A bulk donor with Weyl spin–orbit coupling, in a Zeeman field

In effective atomic units, H = ½p² + 1.5σ·p − σ_z − 1/r, with Pauli matrices σ. Enclose E, the lowest level with J_z = L_z + σ_z/2 = 1/2, in the 3D continuum.

Bounds are rounded outwards (lower ones down, upper ones up). Gaps and percentages come from the printed numbers.

Without the attraction, H₀ has the lowest band ½p² − √((1.5p_x)² + (1.5p_y)² + (1.5p_z − 1)²). At its minimum the spin lies along the field, and the energy is E₀ = −1.5²/2 − 1 = −2.125.

Absorbing the coupling into a matrix gauge field costs at most (2.25 + 2.25 + 2.25)/2, so the diamagnetic inequality gives E ≥ −0.5 − 3.375 − 1 = −4.875. Giving 0.195p² to the attraction puts its lowest level in this sector, n = 1, at −0.5/0.39. Then the band of H₀ − 0.195p² starts at −1.5²/1.22 − 1 = −347/122. Together, E ≥ −4.1264. From above, the trial function e^(−λr) with nℓ, m, spin = 1s, 0, ↑ has ⟨H⟩ = 0.5λ² − λ − 1, and λ = 1 gives E ≤ −1.5.

To prove E ≥ ε, show that H − ε has no negative eigenvalue. For a share t of the kinetic energy, write H − ε = [t(p² + λ²)/2 − 1/r] + W. The bracket is diagonal in the Sturmians, which are Coulomb functions with the common exponent λ and ⟨1/r⟩ = 1, here times i^ℓ. Its entries are tλn − 1, with n = radial nodes + ℓ + 1, so only the first few are negative. If W ≥ 0, then W ≥ WP(PWP)⁻¹PW for any projector P (Aronszajn), and with P on a few Sturmians that leaves a finite matrix. For one function φ, with w = ⟨s, Wφ⟩ on each Sturmian s, the determinant changes sign, so that one negative eigenvalue is lifted, if ⟨φ, Wφ⟩ + Σw²/(tλn − 1) < 0. Sturmians left out of a table have w = 0.

Take t = 0.34, λ = 2.2 and ε = −3.53. Then the band of H₀ − 0.17p² starts at −1.5²/1.32 − 1 = −119/44. That is at least ε + tλ²/2 = −2.7072, so W ≥ 0. For the single Sturmian φ with nℓ, m, spin = 1s, 0, ↑,
  Wφ = [1.452/r + 1.11 + 1.5σ·p − σ_z]φ.
The table has each operator's element between s and φ at λ = 1. By scaling, w is their sum with the weights 1.11/2.2 ≈ 0.50455, 1.5 and −1/2.2 ≈ −0.45455, plus 1.452 for s = φ.
s (nℓ, m, spin) | overlap | σ·p | σ_z | w | tλn − 1 | w²/(tλn − 1)
1s, 0, ↑ | 1 | 0 | 1 | 1.502 | −0.252 | −8.952
2s, 0, ↑ | −√2/2 | 0 | −√2/2 | −0.03536 | 0.496 | 0.0025
2p, 1, ↓ | 0 | −1 | 0 | −1.500 | 0.496 | 4.536
2p, 0, ↑ | 0 | √2/2 | 0 | 1.061 | 0.496 | 2.270
The last column and ⟨φ, Wφ⟩ = 1.502 add up to −0.64 < 0. That lifts the bracket's only negative entry, so E ≥ −3.53.

A mixture φ = Σ c·s does better, at t = 0.22, λ = 2.5 and ε = −3.22. Then the band of H₀ − 0.11p² starts at −1.5²/1.56 − 1 = −127/52. That covers ε + tλ²/2 = −2.5325. With ⟨X⟩ for ⟨s, Xφ⟩ at λ = 2.5,
  w = ⟨s, Wφ⟩ = 1.95·n·c + 0.095⟨1⟩ + 1.5⟨σ·p⟩ − ⟨σ_z⟩.
s (nℓ, m, spin) | c | ⟨1⟩ | ⟨σ·p⟩ | ⟨σ_z⟩ | w | tλn − 1 | w²/(tλn − 1)
1s, 0, ↑ | 10 | 4.283 | −5.121 | 4.283 | 7.942 | −0.45 | −140.2
2s, 0, ↑ | −1 | −3.6284 | 0 | −3.6284 | −0.6163 | 0.1 | 3.798
2p, 1, ↓ | 3 | 2.400 | −10.00 | −2.400 | −0.6720 | 0.1 | 4.516
2p, 0, ↑ | −3 | −2.400 | 7.071 | −2.400 | 1.079 | 0.1 | 11.64
3s, 0, ↑ | 0 | 0.4899 | 2.957 | 0.4899 | 3.992 | 0.65 | 24.52
3p, 1, ↓ | 0 | −1.2000 | 1.4142 | 1.2000 | 0.8073 | 0.65 | 1.003
3p, 0, ↑ | 0 | 1.200 | −1.000 | 1.200 | −2.586 | 0.65 | 10.29
3d, 1, ↓ | 0 | 0 | 1.2426 | 0 | 1.864 | 0.65 | 5.345
3d, 0, ↑ | 0 | 0 | −1.0146 | 0 | −1.522 | 0.65 | 3.564
Here Σ cw = 74.78 and the last column sums to −75.52. Their total is negative, so E ≥ −3.22.

Now P takes all Sturmians with n ≤ N. The upper bound is Rayleigh–Ritz's in the same shells, with its own λ, and both are checked in interval arithmetic.
N | functions | λ | t | lower | upper | gap/binding | seconds, given λ
1 | 1 | 2.2 | 0.34 | −3.53 | −1.5 | 2.4 | 0.009
2 | 4 | 2.3 | 0.25 | −3.17 | −2.76 | 0.48 | 0.009
3 | 9 | 2 | 0.256 | −3.026 | −2.926 | 0.12 | 0.01
5 | 25 | 2 | 0.24 | −2.9781 | −2.9721 | 0.0071 | 0.01
7 | 49 | 2 | 0.24 | −2.97504 | −2.97472 | 3.8e-4 | 0.01
10 | 100 | 2 | 0.24 | −2.9748793 | −2.9748759 | 4.0e-6 | 0.02
14 | 196 | 2 | 0.24 | −2.9748777133 | −2.9748777058 | 8.8e-9 | 0.04
The binding energy obeys 0.8498777058 ≤ E₀ − E ≤ 0.8498777133, and relative gaps use its lower end. The earlier lower bounds fall short of the best upper one by 224% (diamagnetic inequality), 135% (shared kinetic energy), 65% (one-function projection) and 29% (mixture).

Perturbation theory from −1/2 adds −1 at first order, and −3.375 (ℓ = 1) at second order. Its total, −4.88, is below the best lower bound by 224% of the binding energy.

Keeping only the lowest angular momenta, at N = 7 and the same λ, with t searched afresh:
max ℓ | its weight in ψ at N = 14 (uncertified) | lower | upper
0 | 0.5426 | −3.53 | −1.4
1 | 0.3927 | −3.09 | −2.879
2 | 0.0583 | −2.986 | −2.9652
3 | 0.0059 | −2.97581 | −2.97389
4 | 4.9e-4 | −2.97508 | −2.97466

The best Ritz function's moments (uncertified), with the first trial's in brackets, are ⟨1/r⟩ ≈ 1.50 (1.00), ⟨r⟩ ≈ 0.950 (1.50), ⟨σ·p⟩ ≈ −1.85 (0) and ⟨σ_z⟩ ≈ 0.835 (1.00).

Varying the Zeeman field:
Zeeman field | E₀ | binding at least | at most
0 | −1.125 | 1.15714 | 1.15715
0.5 | −1.625 | 0.95762 | 0.95763
1 | −2.125 | 0.84987 | 0.84988
2 | −3.125 | 0.73771 | 0.73773
4 | −5.125 | 0.64491 | 0.64495

The sector's lowest level of H + gσ_z is concave in g, and its slope is the mean ⟨σ_z⟩. So the chords between lower bounds at ±g and E ≤ −2.9748777058 enclose that mean.
g | lower at g | lower at −g | mean ≥ | ≤
0.3 | −2.7324982202 | −3.2314951526 | 0.807 | 0.856
0.03 | −2.9498994028 | −2.9999957123 | 0.8326 | 0.8373
0.003 | −2.9723734996 | −2.9773833236 | 0.83473 | 0.83521